Two unequal rooms joined by three doors

The hard box 0 < x < 17, 0 < y < 8 has a thin hard wall at x = 10, open for 0 < y < 1, 2 < y < 4 and 5 < y < 8. Bound the lowest levels of the continuum −∇².

Bounds, including those on the lowest level's shift, are rounded outwards (lower ones down, upper ones up). Gaps, percentages and the shift come from the printed numbers.

Without the wall, the first levels are 353π²/18496 = 0.1884 and 545π²/18496 = 0.2908. With the doors shut, the first is 41π²/1600 = 0.2529086. At energy E, the mode sin qy with q = mπ/8 has κ = √(q² − E), and with unit value at the wall and zero at both ends, its slope drops there by D = κ(coth 10κ + coth 7κ).

Weinstein's method lowers the levels by relaxing ψ = 0 on the wall to the single condition ∫gψ dy = 0. Take g = 3 on (1, 1.25), 3 on (1.25, 1.75), 9 on (1.75, 2), 12 on (4, 4.25), 6 on (4.25, 4.75) and 11 on (4.75, 5), so that G = ∫g sin qy dy = [3 cos(q) + 6 cos(7q/4) − 9 cos(2q) + 12 cos(4q) − 6 cos(17q/4) + 5 cos(19q/4) − 11 cos(5q)]/q. At E = 0.244:

m | κ | D | G | G²/D ≤
1 | 0.2996455i | −2.2243 | 11.1840 | −56.23
2 | 0.6106 | 1.221 | 1.015 | 0.85
3 | 1.0695 | 2.139 | −2.848 | 3.80
4 | 1.491 | 2.982 | 7.529 | 19.01
5 | 1.9003 | 3.801 | 3.814 | 3.83
6 | 2.304 | 4.608 | −8.178 | 14.52
7 | 2.704 | 5.408 | −4.421 | 3.62
8 | 3.1025 | 6.205 | 2.376 | 0.91
9 | 3.4996 | 6.999 | −1.441 | 0.30
10 | 3.896 | 7.792 | −2.209 | 0.63

The later terms add at most 7.20, for a total of at most −1.56. A negative total means that the constraint removes the one level below E, so λ₁ ≥ 0.244. From above, let ψ solve −∇²ψ = Eψ in each room. Across the doors it is piecewise linear, with 0 at the ends and 1 at 0.5, 5 at 2.5, 6 at 3, 6 at 3.5, 6 at 5.5 and 5 at 6.5. Its transform is F = [4 sin(q/2) − 2 sin(q) − 10 sin(2q) + 8 sin(5q/2) + 2 sin(3q) + 12 sin(7q/2) − 12 sin(4q) − 12 sin(5q) + 13 sin(11q/2) + 7/3 sin(13q/2)]/q². At E = 0.246:

m | κ | D | F | F²D ≤
1 | 0.302964i | −2.881 | 14.472 | −603.3
2 | 0.6090 | 1.218 | −3.513 | 15.1
3 | 1.0686 | 2.137 | 3.990 | 34.1
4 | 1.49044 | 2.9809 | −8.0130 | 191.4
5 | 1.900 | 3.800 | −3.397 | 43.9
6 | 2.3034 | 4.607 | 6.498 | 194.6
7 | 2.704 | 5.408 | 2.696 | 39.4
8 | 3.102 | 6.204 | −1.081 | 7.3
9 | 3.4993 | 6.999 | 0.179 | 0.3
10 | 3.8955 | 7.791 | −0.058 | 0.1

The later terms add at most 76.7, for a total of at most −0.4. This has the sign of ∫|∇ψ|² − Eψ², so λ₁ ≤ 0.246. With several functions of each kind the sums become matrices, whose negative eigenvalues count the levels. The first row below starts afresh, with a constant g on each piece of wall and a single hat function in each door, and later rows subdivide these, most finely near the wall's tips.

functions g, ψ | λ₁ | λ₂ | λ₃ | λ₄ | λ₁'s gap/shift | time
2, 3 | 0.2435 to 0.2478 | 0.3329 to 0.3420 | 0.517 to 0.530 | 0.694 to 0.706 | 53% | 0.1 s
8, 10 | 0.2442 to 0.2454 | 0.3344 to 0.3367 | 0.5195 to 0.5225 | 0.6989 to 0.7011 | 15% | 0.2 s
16, 21 | 0.24463 to 0.24492 | 0.3351 to 0.3358 | 0.5204 to 0.5213 | 0.6995 to 0.7001 | 3.6% | 0.2 s
36, 46 | 0.244755 to 0.244780 | 0.3353 to 0.3355 | 0.5208 to 0.5209 | 0.6997 to 0.6998 | 0.31% | 0.4 s

The shift of λ₁ from the shut room is 0.008128 to 0.008154, and the table divides by the first. That is 13% of what removing the wall would give, with 75% of it open.